Barta bounds for the 2pσ level of SiF²²⁺ at R = 0.5

An electron in ℝ³ has H = −½Δ − 14/r_A − 9/r_B in atomic units, with A and B fixed 0.5 apart. With ξ = (r_A+r_B)/0.5 and η = (r_B−r_A)/0.5, 2pσ is f(ξ)g(η), where f has no node and g has one node. We enclose its energy E without any integral.

Bounds are rounded outwards (lower ones down, upper ones up). Gaps come from the printed bounds.

For E = −8p², 2r_Ar_B(H−E) acts on fg as the sum of
X = −(ξ²−1)∂² − 2ξ∂ + p²(ξ²−1) − 11.5ξ and Y = −(1−η²)∂² + 2η∂ + p²(1−η²) − 2.5η.
X's lowest eigenvalue α and Y's second β grow with p and cancel at 2pσ, so α + β ≥ 0 at some p proves E ≥ −8p². Barta's inequality, applied between the nodes, keeps them within the ranges of Xf/f and Yg/g for trial functions with the right numbers of nodes. These ratios have poles unless Xf and Yg vanish at the nodes.

From below, take p = 2.98, t = (ξ−1)/(ξ+1) in [0,1), and f = (ξ+1)^(0.93) e^(−2.98ξ)h(t). Then Xf/f has the term (5.96×1.93 − 11.5)ξ ≥ 0.0028, and the rest is −6.473 − 0.865t − [t(1−t)²h″ + (1 − 12.06t − 0.86t²)h′]/h. Put h = exp(∫v dt) with v = 0.1. That makes the rest
−6.573 + 0.331t + 0.106t² − 0.01t³,
which runs from −6.573 at t = 0 to −6.146 at 1. Adding the ξ term's 0.0028, α ≥ −6.57.
Put g = (η−0.83)exp(∫v dη) with v = ℓ + (η−0.83)(3 + 0.7η), where ℓ ≈ 2.668 has the least degree that makes Yg vanish at 0.83. Then Yg/g = 8.880 − 2.5η − 8.880η² − (1−η²)(2.451 + 2.261η + 6.101η² + 3.387η³ + 0.49η⁴) + 2η(0.178 + 2.419η + 0.7η²) − (−0.429 − 3.936η − 6η² − 1.4η³), the last bracket coming from differentiating the factor (η−0.83). That is
6.859 − 0.469η − 1.692η² + 1.674η³ + 5.611η⁴ + 3.387η⁵ + 0.49η⁶,
whose turning and end values are 6.675 at η = −1, 6.610 at −0.78, 6.889 at −0.13, 6.660 at 0.33 and 15.859 at 1. So β ≥ 6.60, α + β ≥ 0.03, and E ≥ −8(2.98)² ≥ −71.1. Here and below, coefficients are shown rounded, but each step and value uses the exact ones.

From above, take p = 2.92, and f = (ξ+1)^(0.96) e^(−2.92ξ)h(t). Then Xf/f has the term (5.84×1.96 − 11.5)ξ ≤ −0.0536, and the rest is −6.5664 − 0.9216t − [t(1−t)²h″ + (1 − 11.76t − 0.92t²)h′]/h. Put h = exp(∫v dt) with v = 0.07. That makes the rest
−6.6364 − 0.1033t + 0.0742t² − 0.0049t³,
whose turning and end values are −6.6364 at t = 0, −6.6742 at 0.75 and −6.6704 at 1. Adding the ξ term's −0.0536, α ≤ −6.690.
Put g = (η−0.62)exp(∫v dη) with v = ℓ + (η−0.62)(1.94 + 0.41η), where ℓ ≈ 1.0071 has the least degree that makes Yg vanish at 0.62. Then Yg/g = 8.5264 − 2.5η − 8.5264η² − (1−η²)(1.7241 + 0.1603η + 2.6815η² + 1.3824η³ + 0.1681η⁴) + 2η(−0.1957 + 1.6858η + 0.41η²) − (0.6311 − 1.1943η − 3.88η² − 0.82η³)
= 6.1712 − 1.8573η − 2.2322η² + 0.4180η³ + 2.5134η⁴ + 1.3824η⁵ + 0.1681η⁶,
whose turning and end values are 6.6775 at η = −1, 4.7569 at 0.66 and 6.5635 at 1. So β ≤ 6.678, α + β ≤ −0.012, and E ≤ −8(2.92)² ≤ −68.2.

At p = 2.98, α's floor −6.57 becomes −7.34 without the coefficient 0.1. At p = 2.98, β's floor 6.60 becomes 5.24 with the node 0.83 at 0.78, 4.41 with the node 0.83 at 0.88, −4.31 without the coefficient 3 and 4.89 without the coefficient 0.7. Without (ξ+1)^(0.93), Xf/f would fall like −5.54ξ and give no bound.

Tuning p, the nodes and the polynomials in the two exponents, of the listed degrees in t and η, gives these bounds on E. It starts from a fit to the finite-difference results below. The slack is how far the floors lie under α and β at the true p.
degrees | lower | upper | gap/(−E) | slack under α, β | time
0, 1 | −170 | −46 | 179% | 0.8, 4 | 40 ms
0, 2 | −78.1 | −66.0 | 17% | 0.8, 0.2 | 0.1 s
1, 3 | −70.4 | −68.8 | 2.3% | 0.0004, 0.1 | 0.1 s
1, 4 | −69.62 | −68.99 | 0.91% | 0.0004, 0.04 | 70 ms
2, 5 | −69.32 | −69.19 | 0.19% | 2×10⁻⁵, 0.006 | 80 ms
3, 7 | −69.264 | −69.249 | 0.022% | <10⁻⁶, 0.0005 | 90 ms
4, 9 | −69.2591 | −69.2575 | 0.0023% | <10⁻⁶, 8×10⁻⁵ | 0.1 s

Finite differences, uncertified, give E ≈ −69.2583 and α = −β ≈ −6.646, with g vanishing at η ≈ 0.663.